Pairing of 28 active neutrons in the orbits above ¹³²Sn: quasi-spin bounds

Above a frozen core, the model keeps six levels (f7/2, p3/2, p1/2, h9/2, f5/2, i13/2) at ε = 0, 0.9, 1.4, 1.6, 2, 2.7 MeV, with room for Ω = 4, 2, 1, 5, 3, 7 time-reversed pairs. All 28 neutrons are paired (seniority 0). With p_j pairs in level j, and S₊ = Σ S_j₊ creating a pair in any state,
H = 1.8 p₂ + 2.8 p₃ + 3.2 p₄ + 4 p₅ + 5.4 p₆ − G S₊S₋, G = 0.2 MeV.
Bound the lowest energy E in this sector.

Bounds are rounded outwards (lower ones down, upper ones up), and the terms that go into them to the safe side. Gaps come from the printed numbers, unless stated otherwise.

The levels are quasi-spins 2, 1, 1/2, 5/2, 3/2, 7/2, with S_j₊S_j₋ = p_j(Ω_j − p_j + 1). The Fermi sea p = (4, 2, 1, 5, 2, 0) gives E ≤ 30.4 − 0.2·(4·1 + 2·1 + 1·1 + 5·1 + 2·2) = 27.2. The total quasi-spin is ≤ 11, so its Casimir gives S₊S₋ ≤ 14·9 = 126 and E ≥ 30.4 − 0.2·126 = 5.2. The state φ that attains 126 fills each level to 7/11, and has energy (7/11)·72.2 − 25.2 ≤ 20.75.

Schur complement. The state φ draws 14 of 22 places without replacement, so its energy variance is (14·8/21)·[317.64/22 − (72.2/22)²] ≤ 19.562. Orthogonal to φ the quasi-spin is ≤ 10, so S₊S₋ ≤ 13·8 and H ≥ 30.4 − 0.2·104 = 9.6. With φ's energy rounded down, the lower root of (20.745 − E)(9.6 − E) = 19.562 gives E ≥ 8.05.

Pair vibrations (RPA). Close the lowest five levels, with 15 pairs and energy 34.4. Let b = S_j₋/√Ω_j above and S_j₊/√Ω_j below. Then b†b is at most the number of excitations and [b, b†] ≤ 1, so Bogoliubov's sum of squares for true bosons, if stable, still bounds H from below. Give the bosons the coupling 0.05, and bound the other 0.15 of G by the Casimir. The modes solve
4/z + 2/(z − 1.8) + 1/(z − 2.8) + 5/(z − 3.2) + 3/(z − 4) + 7/(5.4 − z) = 1/0.05.
At z = 4.48 the left side is at most 0.8929 + 0.7463 + 0.5953 + 3.9063 + 6.2500 + 7.6087 < 1/0.05, so this chemical potential is stable, and the roots below that are ≤ 0.177, 1.89, 2.834, 3.475 and 4.48. Their shifts from the closed levels give the zero-point energy, and the missing pair counts at the chemical potential, so E ≥ 34.4 − 4.48 − (0.177 − 0) − (1.89 − 1.8) − (2.834 − 2.8) − (3.475 − 3.2) − (4.48 − 4) − 0.15·126 ≥ 9.96.

Two-level pieces. Write H as a sum of five pieces, each with one step of the spectrum and a share of G, so that E is at least the sum of their minima. With q pairs above level k, a piece is tridiagonal in q, for two quasi-spins that Perron–Frobenius makes maximal.
k | piece | quasi-spins | q | lowest ≥
1 | 1.8 q − 0.032 S₊S₋ | 2, 9 | 10 to 14 | 14.798
2 | 1 q − 0.034 S₊S₋ | 3, 8 | 8 to 14 | 4.840
3 | 0.4 q − 0.016 S₊S₋ | 7/2, 15/2 | 7 to 14 | 1.371
4 | 0.8 q − 0.044 S₊S₋ | 6, 5 | 2 to 10 | −1.336
5 | 1.4 q − 0.074 S₊S₋ | 15/2, 7/2 | 0 to 7 | −4.578
Piece 1 has diagonal (14.992, 16.792, 18.72, 20.776, 22.96) and off-diagonal −0.032·(√352, √504, √468, √280). Shifted by −14.798, its pivots are 0.194, 0.136, 0.128, 2.23, 8.0 > 0.
Piece 2 has diagonal (5.348, 6.212, 7.212, 8.348, 9.62, 11.028, 12.572) and off-diagonal −0.034·(√432, √700, √792, √720, √520, √252). Shifted by −4.840, its pivots are 0.508, 0.389, 0.291, 0.367, 2.51, 5.95, 7.7 > 0.
Piece 3 has diagonal (1.68, 1.984, 2.352, 2.784, 3.28, 3.84, 4.464, 5.152) and off-diagonal −0.016·(√448, √756, 30, √880, √720, √468, 14). Shifted by −1.371, its pivots are 0.309, 0.242, 0.181, 0.138, 0.279, 1.81, 3.03, 3.8 > 0.
Summing all five, E ≥ 15.09.

Barta. No off-diagonal element of H is positive, so E is at least the least local energy Hψ/ψ of any ψ > 0. With the amplitude Π x_j^p_j on each placement of the 14 pairs, Hψ/ψ = Σ 2ε_j p_j − G[14 + (Σ p_j/x_j)(Σ (Ω_j − p_j) x_j)]. For x = 1, 0.78, 0.658, 0.61, 0.515, 0.351, the five lowest of the 460 fillings p and the highest are
(4, 2, 1, 5, 2, 0): 30.4 − 0.2·(14 + 20.165·2.972) ≥ 15.61
(4, 0, 0, 0, 3, 7): 49.8 − 0.2·(14 + 29.769·5.268) ≥ 15.63
(4, 2, 0, 0, 1, 7): 45.4 − 0.2·(14 + 28.449·4.738) ≥ 15.64
(4, 2, 1, 0, 0, 7): 44.2 − 0.2·(14 + 28.027·4.595) ≥ 15.64
(0, 0, 0, 4, 3, 7): 62.6 − 0.2·(14 + 32.326·6.828) ≥ 15.65
(0, 2, 1, 5, 3, 3): 50.6 − 0.2·(14 + 26.653·5.404) ≥ 18.99
So E ≥ 15.61.

The projected BCS state (S₁₊ + 0.73 S₂₊ + 0.59 S₃₊ + 0.54 S₄₊ + 0.44 S₅₊ + 0.31 S₆₊)¹⁴|0⟩/14! has a squared norm of about 0.0107, the t¹⁴ coefficient of (1 + t)⁴ (1 + 0.5329 t)² (1 + 0.3481 t) (1 + 0.2916 t)⁵ (1 + 0.1936 t)³ (1 + 0.0961 t)⁷. It has ⟨p⟩ ≈ 3.56, 1.62, 0.730, 3.46, 1.78, 2.86 and, from unrounded values, Σ 2ε_j⟨p_j⟩ ≤ 38.58604 and ⟨S₊S₋⟩ ≥ 109.06145, so E ≤ 38.58604 − 0.2·109.06145 ≤ 16.7738. Barta's least and greatest local energies Hψ/ψ for a converged ψ > 0 (460 components, 30 ms) give 16.7694 ≤ E ≤ 16.7695, with ⟨p⟩ ≈ 3.56, 1.62, 0.731, 3.45, 1.79, 2.85. That upper bound is a gain of 10.4305 MeV on the sea, of which this projected state misses 0.041%.

The column G = 0.2 gives the gap from each lower bound above to 16.7695, as a share of that gain. The other two use their own gains, and retuned, unrounded bounds.
method | G = 0.05 | G = 0.2 | G = 0.8 | time
Casimir | 1529% | 111% | 20% | <1 ms
Schur | 1572% | 84% | 3.3% | <1 ms
bosons | 117% | 65% | 13% | 0.2 s
two-level pieces | 215% | 16% | 0.78% | 80 ms
Barta | 213% | 11% | 0.55% | 50 ms